The Neumann gap of a polyomino of 14 squares

· · · A · ·
· · B C · ·
· · D · · ·
· · E F G H
I J K L · ·
· · M N · ·

With ∂ψ/∂n = 0 on the boundary of these 14 unit squares, the continuum −∇² has λ₁ = 0. Bound λ₂. How good are the upper bounds from its area and moments?

Bounds are rounded outwards (lower ones down, upper ones up). Widths and ratios come from the printed bounds.

Let m be the mean of ψ on a square. Over adjacent pairs, Σ(m − m′)² ≤ ∫|∇ψ|², and the variance within the squares is at most ∫|∇ψ|²/π². Adding the variances between and within them gives 1/λ₂ ≤ 1/a + 1/π², where a is the gap of the squares' graph Laplacian.

Dropping KL and MN leaves a tree. Join every pair of squares by its path. By Cauchy–Schwarz, 14/a is at most the largest total length of the paths through one link.

link | smaller side | sizes | each side's summed distances to it | total length
EF | FGHLN | 5, 9 | 6, 18 | 5×9 + 9×6 + 5×18 = 189
DE | ABCD | 4, 10 | 6, 19 | 4×10 + 10×6 + 4×19 = 176
EK | IJKM | 4, 10 | 4, 21 | 4×10 + 10×4 + 4×21 = 164
BD | ABC | 3, 11 | 3, 29 | 3×11 + 11×3 + 3×29 = 153
BC | AC | 2, 12 | 1, 40 | 2×12 + 12×1 + 2×40 = 116
JK | IJ | 2, 12 | 1, 32 | 2×12 + 12×1 + 2×32 = 100
FG | GH | 2, 12 | 1, 30 | 2×12 + 12×1 + 2×30 = 96
FL | LN | 2, 12 | 1, 30 | 2×12 + 12×1 + 2×30 = 96
AC | A | 1, 13 | 0, 52 | 13 + 52 = 65
IJ | I | 1, 13 | 0, 44 | 13 + 44 = 57
GH | H | 1, 13 | 0, 42 | 13 + 42 = 55
LN | N | 1, 13 | 0, 42 | 13 + 42 = 55
KM | M | 1, 13 | 0, 34 | 13 + 34 = 47

So a ≥ 2/27 and λ₂ ≥ 0.0735. The full Laplacian has the diagonal (1, 2, 2, 2, 3, 3, 2, 1, 1, 2, 4, 3, 2, 2). With 0.129 taken off it, the pivots are 0.871, 1.87, 0.188, −0.180, 8.44, 2.75, 1.51, 0.208, 0.871, 0.723, 2.36, 1.64, 1.32, 0.016. Only D's is negative, so a > 0.129 and λ₂ ≥ 0.127. From above, try a bilinear ψ with these corner values:

  ·   ·   ·  24  24   ·   ·
  ·   ·  18  21  22   ·   ·
  ·   ·  13  16  22   ·   ·
  ·   ·   4   1  −6  −8  −9
−10 −10  −6  −5  −6  −8  −9
−10  −9  −8  −8  −8   ·   ·
  ·   ·  −9  −9  −8   ·   ·

Summed from A to N, ∫|∇ψ|² = (40 + 204 + 136 + 900 + 406 + 186 + 24 + 6 + 4 + 48 + 40 + 40 + 6 + 4)/6 = 1022/3, ∫ψ² = (18652 + 10506 + 14824 + 3042 + 280 + 660 + 1776 + 2604 + 3424 + 2472 + 1660 + 1660 + 2604 + 2452)/36 = 16654/9 and ∫ψ = −3/4. Without its mean, ψ gives λ₂ ≤ 0.185. On triangles of diameter h, Crouzeix–Raviart elements with Liu's correction, and conforming linear ones, give these lower and upper bounds:

h | edges | lower | upper | width/upper | time
1 | 97 | 0.144 | 0.187 | 23% | 10 ms
1/2 | 362 | 0.155 | 0.172 | 9.9% | 20 ms
1/4 | 1396 | 0.1599 | 0.1666 | 4.0% | 40 ms
1/8 | 5480 | 0.1618 | 0.1645 | 1.6% | 0.2 s (also bounding λ₃ to λ₆)

From the picture's lower left corner, the centroid is (3, 5/2), the variances of x and y are 31/21 and 187/84, and their covariance is 5/14. So x + 3y, less its mean, gives λ₂ ≤ 0.423, which is 2.6 times the table's 0.1645. The disc of equal area (Szegő–Weinberger) gives 1.8412²π/14 ≤ 0.761, or 4.6 times.